12 bosons with Coulomb and harmonic forces in 3D

In the 3D continuum (ħ = 1), 12 bosons have H = Σ pᵢ²/2 + Σ (−1/rᵢⱼ + rᵢⱼ²/10), with 66 pairs. Bound the lowest energy E at zero total momentum.

Final and intermediate bounds are rounded outwards (lower ones down, upper ones up), with their coefficients rounded in the safe direction. Gaps come from the printed numbers.

1. Hall and Post's identity. At zero total momentum Σ pᵢ² = Σ (pᵢ − pⱼ)²/12, so H is 1/6 of a sum over pairs of h = −∇² − 6/r + 0.6r².

2. A Coulomb envelope. Positive powers of r are convex in 1/r, so they lie above their tangents, and −∇² − g/r ≥ −g²/(2ℓ + 2)² at angular momentum ℓ.
Touching at r = 0.3, h ≥ −∇² + 0.162 − 6.0324/r ≥ 0.162 − 6.0324²/4 ≥ −8.936.
So E ≥ 11(−8.936) ≥ −98.30.

3. Local energies. If φu > 0 and Q = r(h − ε)(φu)/φ ≥ 0, then h ≥ ε at that angular momentum, by Barta's inequality. The polynomial u is the series solution of Q = 0, cut off and rounded down.
ε = −11.6, φ = exp(−3.2r − 0.19r²): Q = −ru″ − (2 − 6.4r − 0.76r²)u′ + (0.4 + 2.5r − 2.432r² + 0.4556r³)u.
Then u = 1 + 0.2r gives Q ≥ 3.86r − 1.78r² − 0.0308r³ + 0.0911r⁴ ≥ r(r − 2.7)²(0.461 + 0.0911r), term by term.
ε = −9.02, φ = exp(−3.2r − 0.19r²): Q = −ru″ − (2 − 6.4r − 0.76r²)u′ + (0.4 − 0.08r − 2.432r² + 0.4556r³)u.
Then u = 1 + 0.2r + 0.21r² gives Q ≥ 0.02r + 0.476r² + 0.271r³ − 0.420r⁴ + 0.0956r⁵ ≥ r²(r − 2.56)²(0.06947 + 0.0956r), term by term.
ε = −8.86, φ = exp(−3.2r − 0.19r²): Q = −ru″ − (2 − 6.4r − 0.76r²)u′ + (0.4 − 0.24r − 2.432r² + 0.4556r³)u.
Then u = 1 + 0.2r + 0.186r² + 0.0106r³ gives Q ≥ 0.004r + 0.4150r³ − 0.3397r⁴ + 0.05896r⁵ + 0.004829r⁶ ≥ r³(r − 2.26)²(0.08078 + 0.004829r), term by term.
ε = −8.823, φ = exp(−3.4r − 0.19r²): Q = −ru″ − (2 − 6.8r − 0.76r²)u′ + (0.8 − 1.597r − 2.584r² + 0.4556r³)u.
Then u = 1 + 0.4r + 0.24r² + 0.044r³ + 0.016r⁴ gives Q ≥ 0.003r + 0.0092r² + 0.0163r³ + 0.0401r⁴ + 0.0187r⁵ − 0.0213r⁶ + 0.00728r⁷ ≥ 0, as 0.0213² ≤ 4·0.0187·0.00728.
The first polynomial gives E ≥ 11(−11.6) = −127.6, and the last E ≥ 11(−8.823) ≥ −97.06.

4. A trial state. With all 12 in exp(−r²/2), the relative motion has the oscillator energy 33/2, half of it kinetic, and Σ⟨1/rᵢⱼ⟩ = 66·√(2/π) ≥ 52.660 and Σ⟨rᵢⱼ²⟩ = 66·3 = 198.

5. The upper bound. Stretching that state by t gives ⟨H⟩ ≤ 33/(4t²) − 52.66/t + 19.8t². At t = 0.307, E ≤ −82.13.

Result: −97.06 ≤ E ≤ −82.13. Relative to the trial state's kinetic energy, (33/4)/0.307² ≈ 87.5, the gaps are 18.5% (Coulomb envelope), 52.0% (first polynomial) and 17.1% (last polynomial). The pair's numerical solution, which guided each ε, would give −96.88 (uncertified).

Second case. 12 bosons have H = Σ pᵢ²/2 + Σ (−1/rᵢⱼ + rᵢⱼ²/2), with 66 pairs.

1. Hall and Post's identity. At zero total momentum Σ pᵢ² = Σ (pᵢ − pⱼ)²/12, so H is 1/6 of a sum over pairs of h = −∇² − 6/r + 3r².

2. A Coulomb envelope.
Touching at r = 0.3, h ≥ −∇² + 0.81 − 6.162/r ≥ 0.81 − 6.162²/4 ≥ −8.683.
So E ≥ 11(−8.683) ≥ −95.52.

3. Local energies.
ε = −9.7, φ = exp(−3.2r − 0.43r²): Q = −ru″ − (2 − 6.4r − 1.72r²)u′ + (0.4 + 2.04r − 5.504r² + 2.2604r³)u.
Then u = 1 + 0.2r gives Q ≥ 3.4r − 4.76r² + 1.15r³ + 0.452r⁴ ≥ r(r − 1.21)²(2.243 + 0.452r), term by term.
ε = −8.22, φ = exp(−3.4r − 0.43r²): Q = −ru″ − (2 − 6.8r − 1.72r²)u′ + (0.8 − 0.76r − 5.848r² + 2.2604r³)u.
Then u = 1 + 0.4r + 0.38r² gives Q ≥ 0.008r² + 0.939r³ − 1.32r⁴ + 0.858r⁵ ≥ 0, as 1.32² ≤ 4·0.939·0.858.
ε = −8.146, φ = exp(−3.6r − 0.43r²): Q = −ru″ − (2 − 7.2r − 1.72r²)u′ + (1.2 − 2.234r − 6.192r² + 2.2604r³)u.
Then u = 1 + 0.6r + 0.467r² + 0.0654r³ gives Q ≥ 0.004r + 0.5995r³ − 1.345r⁴ + 0.6506r⁵ + 0.1478r⁶ ≥ r³(r − 0.811)²(0.8903 + 0.1478r), term by term.
The first polynomial gives E ≥ 11(−9.7) = −106.7, and the last E ≥ 11(−8.146) ≥ −89.61.

4. A trial state. As in the last case.

5. The upper bound. Stretching that state by t gives ⟨H⟩ ≤ 33/(4t²) − 52.66/t + 99t². At t = 0.29, E ≤ −75.16.

Result: −89.61 ≤ E ≤ −75.16. Relative to the trial state's kinetic energy, (33/4)/0.29² ≈ 98.1, the gaps are 20.8% (Coulomb envelope), 32.2% (first polynomial) and 14.7% (last polynomial). The pair's numerical solution would give −89.38 (uncertified).